Density-matrix bounds for HSiP⁻ as P–Si–H bends, (7e, 7o)

The model geometry is Cs, with these bond lengths in Å: Si–P 2.10; Si–H 1.56. Angle: H–Si–P 102°. From there the angle P–Si–H is set to θ = 75°, 90°, 105°, 120°, 135°, 150°, 165° and 180°. At each point H is the Coulomb Hamiltonian of 7 electrons in the 7 natural orbitals of a ²A′ CASSCF/cc-pVDZ solution, with 12 inner orbitals (9 a′, 3 a″) kept full. This finite model is defined by its integrals in double precision, and its lower bounds say nothing about the continuum.

Orbitals at 105° (Cs labels; main atomic weights):
1 (a′): σ(Si–P); P 3p 48%, Si 3s 29%
2 (a′): σ(Si–H); H 1s 50%, Si 3p 34%
3 (a′): on Si; Si 3p 52%, Si 3s 39%
4 (a′): P 3p
5 (a″): π*(Si–P); Si 3p 57%, P 3p 18%, non-valence 25%
6 (a′): σ*(Si–H); Si 3p 57%, H 1s 30%
7 (a′): σ*(Si–P); Si 3p 31%, P 3p 21%, Si 3s 18%, non-valence 15%

E(θ) is H's lowest doublet eigenvalue, in millihartree (mEh) from −630.208 hartree. The correlation energy will mean its depth below Φ, the high-spin determinant of these orbitals with most weight in that state. How do the lower bounds hold up along this path, and what do they prove about its shape?

Energy bounds are rounded outwards (lower ones down, upper ones up). The gaps and percentages that follow come from the printed numbers.

⟨H⟩ is linear in the one- and two-electron density matrices (the moments), so its minimum under conditions that every state obeys is a lower bound, here certified in interval arithmetic. The minimizing moments are called the optimum. With annihilators a, occupations n = a†a and their total N, ⟨B†B⟩ ≥ 0 for any linear combination B of monomials aa (D), a†a† (Q) or a†a (G). For aaa (T1) or a†aa (T2), the three-electron terms cancel in ⟨B†B + BB†⟩ ≥ 0. With S_z = S = 1/2, the sum rules are ⟨X(N↑ − 4)⟩ = ⟨X(N↓ − 3)⟩ = ⟨XS₊⟩ = 0 for X = 1 or a†a.

Full CI gives the trial state Ψ (²A′), which is numerically exact, so the gaps below are the lower bounds' own slack.
θ | natural occupations | weight of Φ | correlation energy | E ≤
75° | 1.99 1.97 1.95 1.00 0.04 0.03 0.02 | 0.95 | 40.8 | −27.846
90° | 1.99 1.97 1.95 1.00 0.04 0.03 0.02 | 0.95 | 39.9 | −38.477
105° | 1.99 1.97 1.95 1.00 0.04 0.03 0.02 | 0.95 | 40.4 | −40.298
120° | 1.99 1.97 1.95 1.00 0.04 0.03 0.02 | 0.95 | 41.9 | −34.447
135° | 1.98 1.97 1.95 1.00 0.03 0.03 0.03 | 0.95 | 44.3 | −22.801
150° | 1.98 1.97 1.96 1.01 0.05 0.02 0.02 | 0.94 | 45.4 | −7.663
165° | 1.98 1.97 1.95 1.01 0.06 0.02 0.02 | 0.94 | 45.2 | 10.184
180° | 1.98 1.97 1.94 1.01 0.08 0.01 0.01 | 0.94 | 44.3 | 29.656

Lower bounds, with each gap as a share of the correlation energy:
θ | DQ | DQG | DQG+T1 | DQG+T1+T2
75° | −117.9 (221%) | −33.40 (14%) | −29.154 (3.2%) | −27.901 (0.13%)
90° | −108.7 (176%) | −44.04 (14%) | −39.917 (3.6%) | −38.534 (0.14%)
105° | −114.7 (184%) | −46.69 (16%) | −42.003 (4.2%) | −40.370 (0.18%)
120° | −120.1 (204%) | −41.73 (17%) | −36.50 (4.9%) | −34.544 (0.23%)
135° | −121.8 (223%) | −30.77 (18%) | −25.31 (5.7%) | −22.933 (0.30%)
150° | −117.9 (243%) | −15.91 (18%) | −10.57 (6.4%) | −7.831 (0.37%)
165° | −96.2 (235%) | 3.21 (15%) | 7.56 (5.8%) | 10.051 (0.29%)
180° | −65.8 (215%) | 23.53 (14%) | 27.50 (4.9%) | 29.555 (0.23%)
mean seconds | 0.6 | 0.9 | 1.7 | 12

Next is the DQG optimum, uncertified. An eigenvalue is the least value of a condition's mean square over B with coefficients of norm 1 (– if above −10⁻⁵).
θ | DQG gap | largest difference from Ψ's occupations | T1 eigenvalue | T2 eigenvalue | gap closed by T1
75° | 5.554 | 0.0082 | −0.0077 | −0.011 | 76%
90° | 5.563 | 0.0087 | −0.0071 | −0.0099 | 74%
105° | 6.392 | 0.010 | −0.0073 | −0.011 | 73%
120° | 7.283 | 0.013 | −0.0082 | −0.012 | 72%
135° | 7.969 | 0.015 | −0.0085 | −0.014 | 69%
150° | 8.247 | 0.018 | −0.0088 | −0.016 | 65%
165° | 6.974 | 0.013 | −0.0076 | −0.015 | 62%
180° | 6.126 | 0.014 | −0.0076 | −0.012 | 65%

At 105°, Ψ has the leading weights |2221000⟩ 0.953, |2201200⟩ 0.015, |2021020⟩ 0.0044 (digits are occupations of that point's natural orbitals, in order). The DQG optimum violates T1, for example on orbitals 2 [σ(Si–H)], 3 [on Si], 4 [P 3p], 6 [σ*(Si–H)] and 7 [σ*(Si–P)]. Take B₁ = a₇↑a₆↓a₄↓ and B₂ = a₆↓a₃↓a₂↑ (braces are anticommutators).
rounded mean of | Ψ | DQG
{B₁†, B₁} = n₄↓n₆↓n₇↑ + (1−n₄↓)(1−n₆↓)(1−n₇↑) = 1 − n₄↓ − n₆↓ − n₇↑ + n₄↓n₆↓ + n₄↓n₇↑ + n₆↓n₇↑ | 0.9748 | 0.9718
{B₂†, B₂} = n₂↑n₃↓n₆↓ + (1−n₂↑)(1−n₃↓)(1−n₆↓) | 0.0029 | −0.0001
{B₁†, B₂} = −[n₆↓ + (1−n₆↓)]a†₄↓a†₇↑a₃↓a₂↑ = −a†₄↓a†₇↑a₃↓a₂↑ | −0.0228 | −0.0361
The last column's −0.0001 for B₂ is already impossible, and the cross term makes it worse. For B = B₁ + 17B₂, ⟨B†B + BB†⟩ = 0.9718 − 289×0.0001 − 34×0.0361 = −0.2845, against 1.0377 in Ψ. Alone, this 2×2 block gains next to nothing.

That optimum also violates T2, for example on orbitals 2 [σ(Si–H)], 3 [on Si], 4 [P 3p] and 6 [σ*(Si–H)]. Take B₁ = a†₄↓a₆↑a₂↑, B₂ = a†₂↓a₃↑a₂↑ and B₃ = a†₂↓a₄↑a₂↑.
rounded mean of | Ψ | DQG
{B₁†, B₁} = n₂↑(1−n₄↓)n₆↑ + (1−n₂↑)n₄↓(1−n₆↑) = n₄↓ − n₂↑n₄↓ + n₂↑n₆↑ − n₄↓n₆↑ | 0.0081 | 0.0052
{B₂†, B₂} = n₂↑(1−n₂↓)n₃↑ + (1−n₂↑)n₂↓(1−n₃↑) | 0.0042 | 0.0019
{B₃†, B₃} = n₂↑(1−n₂↓)n₄↑ + (1−n₂↑)n₂↓(1−n₄↑) | 0.0041 | 0.0018
{B₁†, B₂} = [n₂↑ + (1−n₂↑)]a†₂↓a†₆↑a₄↓a₃↑ = a†₂↓a†₆↑a₄↓a₃↑ | −0.0025 | −0.0037
{B₁†, B₃} = [n₂↑ + (1−n₂↑)]a†₂↓a†₆↑a₄↓a₄↑ = a†₂↓a†₆↑a₄↓a₄↑ | −0.0010 | −0.0010
{B₂†, B₃} = [n₂↑(1−n₂↓) − (1−n₂↑)n₂↓]a†₃↑a₄↑ = (n₂↑ − n₂↓)a†₃↑a₄↑ | −0.0015 | −0.0019
For B = B₁ + B₂ + B₃, the last column gives ⟨B†B + BB†⟩ = 0.0052 + 0.0019 + 0.0018 − 2×0.0037 − 2×0.0010 − 2×0.0019 = −0.0043, against 0.0064 in Ψ. Alone, this 3×3 block gains next to nothing.

At 150°, where the DQG gap is largest in mEh, Ψ has the leading weights |2221000⟩ 0.944, |2112100⟩ 0.0056, |2211001⟩ 0.0052. The DQG optimum violates T1, for example on orbitals 1 [σ(Si–P, Si–H)], 5 [σ*(Si–P, Si–H)] and 6 [π*(Si–P)]. For B = a₆↑a₅↑a₁↓, {B†, B} = n₁↓n₅↑n₆↑ + (1−n₁↓)(1−n₅↑)(1−n₆↑) = 1 − n₁↓ − n₅↑ − n₆↑ + n₁↓n₅↑ + n₁↓n₆↑ + n₅↑n₆↑ has the mean 0.003 in Ψ, but −0.004 in that optimum. Alone, this inequality gives E ≥ −15.86, closing 0.6% of the gap.

That optimum also violates T2, for example on orbitals 1 [σ(Si–P, Si–H)], 3 [in-plane π(Si–P)] and 5 [σ*(Si–P, Si–H)]. Take B₁ = a†₁↑a₅↓a₁↓ and B₂ = a†₃↑a₅↓a₁↓.
rounded mean of | Ψ | DQG
{B₁†, B₁} = (1−n₁↑)n₁↓n₅↓ + n₁↑(1−n₁↓)(1−n₅↓) = n₁↑ − n₁↑n₁↓ − n₁↑n₅↓ + n₁↓n₅↓ | 0.0060 | 0.0024
{B₂†, B₂} = n₁↓(1−n₃↑)n₅↓ + (1−n₁↓)n₃↑(1−n₅↓) | 0.0071 | 0.0018
{B₁†, B₂} = −[n₁↓n₅↓ − (1−n₁↓)(1−n₅↓)]a†₃↑a₁↑ = (1 − n₁↓ − n₅↓)a†₃↑a₁↑ | −0.0028 | −0.0043
In the last column the cross term's size exceeds the Cauchy–Schwarz limit √(0.0024×0.0018) = 0.0021. For B = B₁ + B₂, ⟨B†B + BB†⟩ = 0.0024 + 0.0018 − 2×0.0043 = −0.0044, against 0.0075 in Ψ. Alone, this 2×2 block gives E ≥ −15.88, closing 0.4% of the gap.

At 180°, Ψ has the leading weights |2221000⟩ 0.938, |2201200⟩ 0.014, |2112100⟩ 0.010. The DQG optimum violates T1, for example on orbitals 1 [σ(Si–P, Si–H)], 4 [π*(Si–P)], 5 [σ*(Si–P, Si–H)] and 7 [π*(Si–P)]. Take B₁ = a₇↑a₅↑a₄↓ and B₂ = a₇↑a₄↑a₁↓.
rounded mean of | Ψ | DQG
{B₁†, B₁} = n₄↓n₅↑n₇↑ + (1−n₄↓)(1−n₅↑)(1−n₇↑) = 1 − n₄↓ − n₅↑ − n₇↑ + n₄↓n₅↑ + n₄↓n₇↑ + n₅↑n₇↑ | 0.9452 | 0.9410
{B₂†, B₂} = n₁↓n₄↑n₇↑ + (1−n₁↓)(1−n₄↑)(1−n₇↑) | 0.0036 | 0.0010
{B₁†, B₂} = [n₇↑ + (1−n₇↑)]a†₄↓a†₅↑a₄↑a₁↓ = a†₄↓a†₅↑a₄↑a₁↓ | −0.0541 | −0.0675
In the last column the cross term's size exceeds the Cauchy–Schwarz limit √(0.9410×0.0010) = 0.0307. For B = B₁ + 9B₂, ⟨B†B + BB†⟩ = 0.9410 + 81×0.0010 − 18×0.0675 = −0.1930, against 0.2630 in Ψ. Alone, this 2×2 block, the better of two tried, gives E ≥ 23.63, closing 1.6% of the gap.

One point's lower bound and another's upper bound enclose E(180°) − E(105°), which the trial energies put at 69.954.
conditions | at least | at most | width over that
DQG | 23.53 − (−40.298) = 63.828 | 29.656 − (−46.69) = 76.346 | 18%
DQG+T1 | 27.50 − (−40.298) = 67.798 | 29.656 − (−42.003) = 71.659 | 5.5%
DQG+T1+T2 | 29.555 − (−40.298) = 69.853 | 29.656 − (−40.370) = 70.026 | 0.25%
DQG+T1 proves that 105° is the lowest of these points in this orbital space, whereas DQG cannot rule out 90° or 120°.